Electrons at fillings 1/5, 4/11 and 3/5 of the n = 1 Landau level, in a square quantum well

Spin-polarized electrons on the infinite plane are confined to the n = 1 Landau level, with ν particles per flux quantum. Lengths are in magnetic lengths ℓ, and energies in e²/ℓ. The heights z and z′ are averaged over the lowest subband of a well of width 1, with density ∝ sin²(πz). The pair potential is v(r) = ⟨1/√(r² + (z − z′)²)⟩, with transform v̂(k) = (2π/k)⟨exp(−k|z − z′|)⟩. The level's form factor is F = 1 − (1/2)x, with x = k². We bound ε, the least interaction energy per particle less the uniform mean field, in this projected model.

Bounds are rounded outwards: lower ones and their terms down, and upper ones (the trial states' energies) up. Gaps and percentages come from the printed numbers.

The guiding centres Rⱼ have a structure factor s = ⟨|Σⱼ exp(ik·Rⱼ)|²⟩/N ≥ 0, averaged over angles and without the mean density's peak. Write x = k² and [f] = ∫s f exp(−x/2) dx. A particle has on average aₘ = 2ν − 2(−1)ᵐ + [Lₘ] ≥ 0 partners of relative angular momentum m, with Laguerre's Lₘ(x). The statistics make aₘ = 0 for even m. Pairs of holes can't be negative in number either, so aₘ ≥ 8 − 4/ν for odd m. With U = (1 − (1/2)x)² v̂/(4π), ε = ε₀ + [U]/2, where ε₀ = −½∫U exp(−x/2) dx = −0.39294, rounded down. Since s ≥ 0, any W ≤ U has [W] ≤ [U]. A certificate is a W whose moment the constraints bound from below. Interval arithmetic proves each inequality for all x > 0.

Those are the pair constraints. For three-fermion operators O, ⟨O†O + OO†⟩ ≥ 0 gives matrix conditions on the same unknowns. T2 is for a pair with odd m and a hole with angular momentum j about it, up to some m + j. Its diagonal is aₘ/4 + [ψ] ≥ 1, where ψ = 2(i!/(i + l)!) xˡ Lᵢ⁽ˡ⁾(x)² exp(−x/2), i = min(m, j) and l = |m − j|. T1 is for three particles, up to some total angular momentum, and starts with 3a₁ + a₃ ≥ 16 − 16/(3ν).

ν = 1/5.
W = 0.112L₀ + 0.032L₁ + 0.076L₂ + 0.018L₃ = 0.238 − 0.238x + 0.13x²/2 − 0.018x³/6 ≤ U

x | 0.5 | 1 | 1.8 | 4 | 7.6 | 10 | 15
U | 0.3456 | 0.1028 | 0.0029 | 0.1724 | 0.8684 | 1.453 | 2.830
W | 0.1349 | 0.0620 | 0.0027 | 0.1340 | 0.8667 | 1.358 | 1.168

So [W] = 0.276 − 0.476ν + 0.032a₁ + 0.018a₃, and ε ≥ −0.39294 + 0.09040 = −0.30254.

ν = 4/11. Use T2 for m = 1 and j = 2, with ψ = x(2 − x)² exp(−x/2). The optimum with pair constraints alone violates it, with a₁/4 + [ψ] = 0.738.
W = 0.0596L₀ + 0.00725L₁ + 0.0507L₂ + 0.0054L₃ + 0.029ψ = 0.12295 − 0.12485x + 0.0669x²/2 − 0.0054x³/6 + 0.029ψ ≤ U

x | 0.5 | 1 | 1.9 | 4 | 6.6 | 12.3
U | 0.3456 | 0.1028 | 0.0007 | 0.1724 | 0.6474 | 2.066
W | 0.0942 | 0.0482 | 0.0005 | 0.1639 | 0.6467 | 2.054

So [W] = 0.2243 − 0.2459ν + 0.0054a₃ + 0.029(a₁/4 + [ψ] − 1), and ε ≥ −0.39294 + 0.06744 = −0.32550.

ν = 3/5. Use T2 for m = 1 and j = 2, with ψ = x(2 − x)² exp(−x/2). The optimum with pair constraints alone violates it, with a₁/4 + [ψ] = 0.804.
W = 0.0621L₀ + 0.009675L₁ + 0.0511L₂ + 0.0054L₃ + 0.0303ψ = 0.128275 − 0.128075x + 0.0673x²/2 − 0.0054x³/6 + 0.0303ψ ≤ U

x | 0.5 | 1 | 1.9 | 4 | 6.6 | 12.6
U | 0.3456 | 0.1028 | 0.0007 | 0.1724 | 0.6474 | 2.149
W | 0.0991 | 0.0513 | 0.0005 | 0.1624 | 0.6461 | 2.135

So [W] ≥ 0.08386 + 0.0047(a₃ − 4/3) + 0.0303(a₁/4 + [ψ] − 1) + 0.0007(3a₁ + a₃ − 64/9), and ε ≥ −0.39294 + 0.04193 = −0.35101.

Upper bounds come from Hartree–Fock states. Uniform occupation gives νε₀, and each density wave adds its direct energy less its exchange.

State | ν = 1/5 | ν = 4/11 | ν = 3/5
uniform occupation | −0.0785 | −0.1428 | −0.2357
stripes | −0.2359 (period 5.5) | −0.2822 (period 5.1) | −0.3241 (period 5.1)
triangular Wigner crystal | −0.2697 | −0.2902 | −0.3265 (of holes)
triangular crystal of 2-particle bubbles | −0.2204 | −0.2915 | −0.3300 (of holes)
triangular crystal of 3-particle bubbles | – | −0.2681 | −0.3189 (of holes)

Optimized lower bounds follow, first from the pair constraints up to a given m, and last with one group of them left out.

Constraints | ν = 1/5 | ν = 4/11 | ν = 3/5 | Time
s ≥ 0 alone | −0.3930 | −0.3930 | −0.3930 | –
m ≤ 1 | −0.3930 | −0.3930 | −0.3930 | 0.03 s
m ≤ 3 | −0.3023 | −0.3292 | −0.3537 | 0.04 s
m ≤ 5 | −0.2907 | −0.3287 | −0.3535 | 0.06 s
m ≤ 7 | −0.2890 | −0.3283 | −0.3533 | 0.06 s
m ≤ 11 | −0.2890 | −0.3281 | −0.3532 | 0.09 s
m ≤ 15 | −0.2888 | −0.3280 | −0.3531 | 0.1 s
m ≤ 19 | −0.2885 | −0.3280 | −0.3531 | 0.1 s
pairs and T1 to 15 | −0.2885 | −0.3274 | −0.3514 | 0.2 s
pairs and T2 to 4 | −0.2885 | −0.3252 | −0.3507 | 0.1 s
pairs and T2 to 10 | −0.2880 | −0.3189 | −0.3465 | 0.5 s
pairs and T1 to 15 and T2 to 16 | −0.2865 | −0.3160 | −0.3446 | 1.3 s
m ≤ 19 without the statistics' zeros | −0.2887 | −0.3283 | −0.3533 | –
m ≤ 19 without aₘ ≥ 0 | −0.3194 | −0.3345 | −0.3531 | –
m ≤ 19 without hole pairs | – | – | −0.3560 | –

With gaps relative to the best trial state's gain over uniform occupation:
At ν = 1/5, −0.2865 ≤ ε ≤ −0.2697 (8.8%); T1 and T2 close 11% of the gap that pairs leave.
At ν = 4/11, −0.3160 ≤ ε ≤ −0.2915 (16%); T1 and T2 close 33% of the gap that pairs leave.
At ν = 3/5, −0.3446 ≤ ε ≤ −0.3300 (15%); T1 and T2 close 37% of the gap that pairs leave.

The first amplitudes at the relaxations' optima are uncertified, and 0 means under 0.0005.

m | 1 | 3 | 5 | 7
pseudopotential Vₘ | 0.409 | 0.311 | 0.231 | 0.193
ν = 1/5: aₘ with pair constraints | 0 | 0 | 0 | 0.83
with T1 and T2 | 0 | 0 | 0.32 | 1.19
in the best trial state | 0.01 | 0.17 | 0.71 | 1.38
ν = 4/11: aₘ with pair constraints | 0.36 | 0 | 5.06 | 1.61
with T1 and T2 | 0.83 | 0.04 | 2.92 | 1.67
in the best trial state | 1.07 | 0.58 | 1.37 | 1.85
ν = 3/5: aₘ with pair constraints | 1.76 | 1.33 | 4.77 | 2.48
with T1 and T2 | 2.01 | 1.51 | 3.32 | 2.53
in the best trial state | 2.09 | 1.91 | 2.45 | 2.71